A ring of 23 squares around 2/5 of a flux quantum

· · · · A ·
· · B C D E
F G H I J K
L M ○ N O P
Q R ○ S · ·
T U V W · ·

A flux f = 2/5 threads the hole ○, and the lettered unit squares are field-free, with Neumann walls. Bound the lowest eigenvalue λ₁ of the continuum magnetic Laplacian.

Bounds, including those on the difference between two levels, are rounded outwards (lower ones down, upper ones up). Gaps and that difference come from the printed bounds.

For an upper bound, let ψ have constant modulus, and let its phase change only across the strips from the hole to the outside: S and V of length 1; BH, LM and QR of length 2; NOP of length 3. They add like resistors, to Σ1/length = 23/6, so λ₁ ≤ (4π/5)²/(23×23/6) ≤ 0.0717.

From below, split ψ into its means on the squares and a remainder, which costs at least π². That gives 1/λ₁ ≤ 1/a + 1/π², where a is the lowest level of the squares' graph Laplacian, with the phase 4π/5 on UV. Less 0.0284, that matrix has these Gaussian pivots:

square | neighbours | diagonal | pivot
A | D | 0.9716 | 0.972
B | C H | 1.9716 | 1.972
C | B D I | 2.9716 | 2.464
D | A C E J | 3.9716 | 2.537
E | D K | 1.9716 | 1.577
F | G L | 1.9716 | 1.972
G | F H M | 2.9716 | 2.464
H | B G I | 2.9716 | 1.933
I | C H J N | 3.9716 | 2.680
J | D I K O | 3.9716 | 2.876
K | E J P | 2.9716 | 1.727
L | F M Q | 2.9716 | 2.328
M | G L R | 2.9716 | 1.753
N | I O S | 2.9716 | 2.461
O | J N P | 2.9716 | 1.867
P | K O | 1.9716 | 0.402
Q | L R T | 2.9716 | 2.341
R | M Q U | 2.9716 | 1.578
S | N W | 1.9716 | 0.899
T | Q U | 1.9716 | 1.299
U | R T V | 2.9716 | 0.787
V | U W | 1.9716 | 0.700
W | S V | 1.9716 | 0.0032

All 23 are positive, so a > 0.0284 and λ₁ ≥ 0.0283. On Crouzeix–Raviart triangles of diameter h:

h | edges | Liu's bound | linear Ritz | gap/Ritz | time
1 | 153 | 0.0312 | 0.0392 | 20% | 20 ms
1/2 | 582 | 0.0332 | 0.0364 | 8.8% | 40 ms
1/4 | 2268 | 0.0340 | 0.0354 | 4.0% | 80 ms
1/8 | 8952 | 0.03443 | 0.03494 | 1.5% | 0.3 s

Given Liu's bound on a higher level, Lehmann–Goerisch with quartic elements encloses two.

f | graph bound | given | λ₁ | λ₂ | strips' bound
1/12 | 0.00142 | λ₃ ≥ 0.431 | 0.001757 to 0.001758 | 0.1547 to 0.1548 | π²/3174 ≤ 0.00311
1/6 | 0.00566 | λ₃ ≥ 0.436 | 0.006936 to 0.006937 | 0.1444 to 0.1446 | 2π²/1587 ≤ 0.0125
1/4 | 0.0123 | λ₃ ≥ 0.442 | 0.01520 to 0.01521 | 0.1296 to 0.1297 | 3π²/1058 ≤ 0.0280
1/3 | 0.0210 | λ₃ ≥ 0.448 | 0.02579 to 0.02580 | 0.1128 to 0.1129 | 8π²/1587 ≤ 0.0498
2/5 | 0.0283 | λ₃ ≥ 0.452 | 0.03467 to 0.03468 | 0.1003 to 0.1004 | 96π²/13225 ≤ 0.0717
5/12 | 0.0300 | λ₃ ≥ 0.452 | 0.03668 to 0.03670 | 0.09767 to 0.09768 | 25π²/3174 ≤ 0.0778
1/2 | 0.0345 | λ₃ ≥ 0.454 | 0.04223 to 0.04224 | 0.09059 to 0.09060 | 6π²/529 ≤ 0.112

At f = 1/2 they avoid crossing by 0.0483 to 0.0484, and the lower quartic state has these probabilities, in percent and uncertified:

  ·   ·   ·   · 7.9   ·
  ·   · 6.1 6.7 7.4 7.7
3.4 4.0 5.3 6.1 6.8 7.4
2.7 2.8   ○ 4.6 6.0 7.0
1.8 1.6   ○ 2.1   ·   ·
1.3 0.7 0.1 0.5   ·   ·